Density-matrix bounds for HBeBH as the Be–B bond stretches, (3e, 6o)

The model geometry is linear, with these bond lengths in Å: Be–B 1.81; Be–H1 1.34; B–H2 1.20. From there Be–B is set to r = 1.81, 2.2, 2.6, 3.1, 3.6 and 4.5 Å, the pieces moving rigidly. At each point H is the Coulomb Hamiltonian of 3 electrons in the 6 natural orbitals of a ²B₁ CASSCF/cc-pVDZ solution, with 4 inner orbitals (4 a₁) kept full. The orbitals are instead those of ²A₁ at 3.6 and 4.5 Å. This finite model is defined by its integrals in double precision, and its lower bounds say nothing about the continuum.

Orbitals at 1.81 Å (C2v labels; main atomic weights):
1 (a₁): σ(Be–B); B 2s 45%, B 2p 33%
2 (b₁): B 2pπ
3 (b₂): π(Be–B); B 2p 70%, Be 2p 11%, non-valence 19%
4 (a₁): σ*(Be–B); Be 2s 39%, Be 2p 29%
5 (b₁): π*(Be–B); Be 2p 61%, B 2p 10%, non-valence 29%
6 (b₂): π*(Be–B); Be 2p 51%, B 2p 14%, non-valence 35%

E(r) is H's lowest doublet eigenvalue, in millihartree (mEh) from −40.378 hartree. The correlation energy will mean its depth below Φ, the high-spin determinant of these orbitals with most weight in that state. How do the lower bounds hold up along this path, and what do they prove about its shape?

Energy bounds are rounded outwards (lower ones down, upper ones up). The gaps and percentages that follow come from the printed numbers, and are rounded up where marked ≤.

⟨H⟩ is linear in the one- and two-electron density matrices (the moments), so its minimum under conditions that every state obeys is a lower bound, here certified in interval arithmetic. The minimizing moments are called the optimum. With annihilators a, occupations n = a†a and their total N, ⟨B†B⟩ ≥ 0 for any linear combination B of monomials aa (D), a†a† (Q) or a†a (G). For aaa (T1) or a†aa (T2), the three-electron terms cancel in ⟨B†B + BB†⟩ ≥ 0. With S_z = S = 1/2, the sum rules are ⟨X(N↑ − 2)⟩ = ⟨X(N↓ − 1)⟩ = ⟨XS₊⟩ = 0 for X = 1 or a†a.

Full CI gives the trial state Ψ, which is numerically exact, so the gaps below are the lower bounds' own slack.
r | state | natural occupations | weight of Φ | correlation energy | E ≤
1.81 Å | ²B₁ | 1.95 0.99 0.03 0.02 0.01 0.00 | 0.97 | 28.6 | −28.759
2.2 Å | ²B₁ | 1.94 0.99 0.03 0.03 0.01 0.00 | 0.96 | 33.0 | −6.132
2.6 Å | ²B₁ | 1.90 0.99 0.07 0.02 0.02 0.00 | 0.94 | 39.8 | 35.654
3.1 Å | ²B₁ | 1.79 0.99 0.20 0.01 0.01 0.00 | 0.86 | 54.9 | 79.817
3.6 Å | ²A₁ | 1.85 0.99 0.08 0.08 0.00 0.00 | 0.92 | 41.0 | 72.525
4.5 Å | ²A₁ | 1.85 1.00 0.07 0.07 0.00 0.00 | 0.93 | 39.9 | 66.913

Lower bounds, with each gap as a share of the correlation energy:
r | DQ | DQG | DQG+T1 | DQG+T1+T2
1.81 Å | −45.68 (59%) | −28.949 (0.66%) | −28.912 (0.53%) | −28.760 (≤ 0.0035%)
2.2 Å | −28.4 (67%) | −6.469 (1.0%) | −6.391 (0.78%) | −6.133 (≤ 0.0031%)
2.6 Å | 10.1 (64%) | 35.178 (1.2%) | 35.319 (0.84%) | 35.653 (≤ 0.0026%)
3.1 Å | 55.6 (44%) | 79.434 (0.70%) | 79.494 (0.59%) | 79.816 (≤ 0.0019%)
3.6 Å | 66.77 (14%) | 72.470 (0.13%) | 72.497 (0.068%) | 72.524 (≤ 0.0025%)
4.5 Å | 64.77 (5.4%) | 66.899 (0.035%) | 66.906 (0.018%) | 66.912 (≤ 0.0026%)
mean seconds | 0.08 | 0.2 | 0.2 | 1

Next is the DQG optimum, uncertified. An eigenvalue is the least value of a condition's mean square over B with coefficients of norm 1 (– if above −10⁻⁵).
r | DQG gap | largest difference from Ψ's occupations | T1 eigenvalue | T2 eigenvalue | gap closed by T1
1.81 Å | 0.190 | 0.0005 | −0.00051 | −0.00091 | 19%
2.2 Å | 0.337 | 0.0011 | −0.00075 | −0.0013 | 23%
2.6 Å | 0.476 | 0.0019 | −0.0011 | −0.0020 | 30%
3.1 Å | 0.383 | 0.0032 | −0.00093 | −0.0025 | 16%
3.6 Å | 0.055 | 0.0003 | −0.00009 | −0.00019 | 49%
4.5 Å | 0.014 | 0.0001 | −0.00002 | −0.00005 | 50%

At 1.81 Å, Ψ has the leading weights |210000⟩ 0.971, |012000⟩ 0.017, |100110⟩ 0.0066 (digits are occupations of that point's natural orbitals, in order). The DQG optimum violates T2, for example on orbitals 2 [B 2pπ] and 3 [π(Be–B)]. For B = a†₃↓a₃↑a₂↑ (braces are anticommutators), {B†, B} = n₂↑n₃↑(1−n₃↓) + (1−n₂↑)(1−n₃↑)n₃↓ = n₃↓ + n₂↑n₃↑ − n₂↑n₃↓ − n₃↑n₃↓ has the mean 0.0001 in Ψ, but −0.0003 in that optimum. Alone, this inequality gives E ≥ −28.946, closing 1.6% of the gap.

That optimum also violates T1, for example on orbitals 1 [σ(Be–B)], 2 [B 2pπ], 3 [π(Be–B)], 4 [σ*(Be–B)] and 5 [π*(Be–B)]. Take B₁ = a₄↑a₃↑a₂↓, B₂ = a₅↓a₄↑a₃↑, B₃ = a₅↑a₄↓a₃↑ and B₄ = a₃↑a₂↑a₁↓.
rounded mean of | Ψ | DQG
{B₁†, B₁} = n₂↓n₃↑n₄↑ + (1−n₂↓)(1−n₃↑)(1−n₄↑) = 1 − n₂↓ − n₃↑ − n₄↑ + n₂↓n₃↑ + n₂↓n₄↑ + n₃↑n₄↑ | 0.97581 | 0.97589
{B₂†, B₂} = n₃↑n₄↑n₅↓ + (1−n₃↑)(1−n₄↑)(1−n₅↓) | 0.97572 | 0.97583
{B₃†, B₃} = n₃↑n₄↓n₅↑ + (1−n₃↑)(1−n₄↓)(1−n₅↑) | 0.97236 | 0.97198
{B₄†, B₄} = n₁↓n₂↑n₃↑ + (1−n₁↓)(1−n₂↑)(1−n₃↑) | 0.00589 | 0.00572
{B₁†, B₂} = [n₃↑n₄↑ − (1−n₃↑)(1−n₄↑)]a†₂↓a₅↓ = −(1 − n₃↑ − n₄↑)a†₂↓a₅↓ | −0.00039 | −0.00039
{B₁†, B₃} = −[n₃↑ + (1−n₃↑)]a†₂↓a†₄↑a₅↑a₄↓ = −a†₂↓a†₄↑a₅↑a₄↓ | −0.00175 | −0.00176
{B₁†, B₄} = −[n₃↑ + (1−n₃↑)]a†₂↓a†₄↑a₂↑a₁↓ = −a†₂↓a†₄↑a₂↑a₁↓ | −0.02602 | −0.02603
{B₂†, B₃} = [n₃↑ + (1−n₃↑)]a†₄↑a†₅↓a₅↑a₄↓ = a†₄↑a†₅↓a₅↑a₄↓ | −0.00180 | −0.00183
{B₂†, B₄} = [n₃↑ + (1−n₃↑)]a†₄↑a†₅↓a₂↑a₁↓ = a†₄↑a†₅↓a₂↑a₁↓ | −0.02689 | −0.02709
{B₃†, B₄} = [n₃↑ + (1−n₃↑)]a†₄↓a†₅↑a₂↑a₁↓ = a†₄↓a†₅↑a₂↑a₁↓ | 0.06515 | 0.06555
For B = B₁ + B₂ − 3B₃ + 41B₄, the last column gives ⟨B†B + BB†⟩ = 0.97589 + 0.97583 + 9×0.97198 + 1681×0.00572 − 2×0.00039 + 6×0.00176 − 82×0.02603 + 6×0.00183 − 82×0.02709 − 246×0.06555 = −0.14552, against 0.25886 in Ψ. Alone, this 4×4 block gains next to nothing.

At 2.6 Å, where the DQG gap is largest in mEh, Ψ has the leading weights |210000⟩ 0.937, |012000⟩ 0.023, |111000⟩ 0.015. The DQG optimum violates T2, for example on orbitals 1 [σ(Be–B)], 2 [B 2pπ], 3 [σ*(Be–B)] and 5 [Be 2pπ]. Take B₁ = a†₃↓a₂↑a₁↑, B₂ = a†₁↓a₅↑a₁↑ and B₃ = a†₃↓a₅↑a₃↑.
rounded mean of | Ψ | DQG
{B₁†, B₁} = n₁↑n₂↑(1−n₃↓) + (1−n₁↑)(1−n₂↑)n₃↓ = n₃↓ + n₁↑n₂↑ − n₁↑n₃↓ − n₂↑n₃↓ | 0.9371 | 0.9368
{B₂†, B₂} = n₁↑(1−n₁↓)n₅↑ + (1−n₁↑)n₁↓(1−n₅↑) | 0.0109 | 0.0108
{B₃†, B₃} = n₃↑(1−n₃↓)n₅↑ + (1−n₃↑)n₃↓(1−n₅↑) | 0.0055 | 0.0059
{B₁†, B₂} = −[n₁↑ + (1−n₁↑)]a†₁↓a†₂↑a₅↑a₃↓ = −a†₁↓a†₂↑a₅↑a₃↓ | 0.0911 | 0.0936
{B₁†, B₃} = [(1−n₃↓) + n₃↓]a†₁↑a†₂↑a₅↑a₃↑ = a†₁↑a†₂↑a₅↑a₃↑ | −0.0494 | −0.0567
{B₂†, B₃} = [n₅↑ + (1−n₅↑)]a†₁↑a†₃↓a₃↑a₁↓ = a†₁↑a†₃↓a₃↑a₁↓ | −0.0024 | −0.0027
For B = B₁ − 6B₂ + 5B₃, the last column gives ⟨B†B + BB†⟩ = 0.9368 + 36×0.0108 + 25×0.0059 − 12×0.0936 − 10×0.0567 + 60×0.0027 = −0.0551, against 0.0238 in Ψ. Alone, this 3×3 block gives E ≥ 35.297, closing 25% of the gap.

That optimum also violates T1, for example on orbitals 1 [σ(Be–B)], 2 [B 2pπ], 3 [σ*(Be–B)], 4 [π(Be–B)] and 5 [Be 2pπ]. Take B₁ = a₄↓a₄↑a₃↑, B₂ = a₅↓a₅↑a₃↑, B₃ = a₅↑a₃↑a₂↓ and B₄ = a₃↑a₁↓a₁↑.
rounded mean of | Ψ | DQG
{B₁†, B₁} = n₃↑n₄↑n₄↓ + (1−n₃↑)(1−n₄↑)(1−n₄↓) = 1 − n₃↑ − n₄↑ − n₄↓ + n₃↑n₄↑ + n₃↑n₄↓ + n₄↑n₄↓ | 0.94907 | 0.94906
{B₂†, B₂} = n₃↑n₅↑n₅↓ + (1−n₃↑)(1−n₅↑)(1−n₅↓) | 0.95021 | 0.94880
{B₃†, B₃} = n₂↓n₃↑n₅↑ + (1−n₂↓)(1−n₃↑)(1−n₅↑) | 0.95019 | 0.94863
{B₄†, B₄} = n₁↑n₁↓n₃↑ + (1−n₁↑)(1−n₁↓)(1−n₃↑) | 0.01189 | 0.01142
{B₁†, B₂} = [n₃↑ + (1−n₃↑)]a†₄↑a†₄↓a₅↓a₅↑ = a†₄↑a†₄↓a₅↓a₅↑ | 0.00231 | 0.00249
{B₁†, B₃} = −[n₃↑ + (1−n₃↑)]a†₄↑a†₄↓a₅↑a₂↓ = −a†₄↑a†₄↓a₅↑a₂↓ | −0.00166 | −0.00165
{B₁†, B₄} = [n₃↑ + (1−n₃↑)]a†₄↑a†₄↓a₁↓a₁↑ = a†₄↑a†₄↓a₁↓a₁↑ | −0.09990 | −0.10080
{B₂†, B₃} = [n₃↑n₅↑ − (1−n₃↑)(1−n₅↑)]a†₅↓a₂↓ = −(1 − n₃↑ − n₅↑)a†₅↓a₂↓ | 0.00001 | 0.00006
{B₂†, B₄} = [n₃↑ + (1−n₃↑)]a†₅↑a†₅↓a₁↓a₁↑ = a†₅↑a†₅↓a₁↓a₁↑ | −0.02169 | −0.02314
{B₃†, B₄} = −[n₃↑ + (1−n₃↑)]a†₂↓a†₅↑a₁↓a₁↑ = −a†₂↓a†₅↑a₁↓a₁↑ | 0.01556 | 0.01532
For B = 8B₁ + 2B₂ − B₃ + 73B₄, the last column gives ⟨B†B + BB†⟩ = 64×0.94906 + 4×0.94880 + 0.94863 + 5329×0.01142 + 32×0.00249 + 16×0.00165 − 1168×0.10080 − 4×0.00006 − 292×0.02314 − 146×0.01532 = −0.28131, against 3.66532 in Ψ. Alone, this 4×4 block gains next to nothing.

One point's lower bound and another's upper bound enclose E(4.5 Å) − E(1.81 Å), which the trial energies put at 95.672.
conditions | at least | at most | width over that
DQG | 66.899 − (−28.759) = 95.658 | 66.913 − (−28.949) = 95.862 | 0.21%
DQG+T1 | 66.906 − (−28.759) = 95.665 | 66.913 − (−28.912) = 95.825 | 0.17%
DQG+T1+T2 | 66.912 − (−28.759) = 95.671 | 66.913 − (−28.760) = 95.673 | 0.0021%
DQ proves that 1.81 Å is the lowest of these points in this orbital space.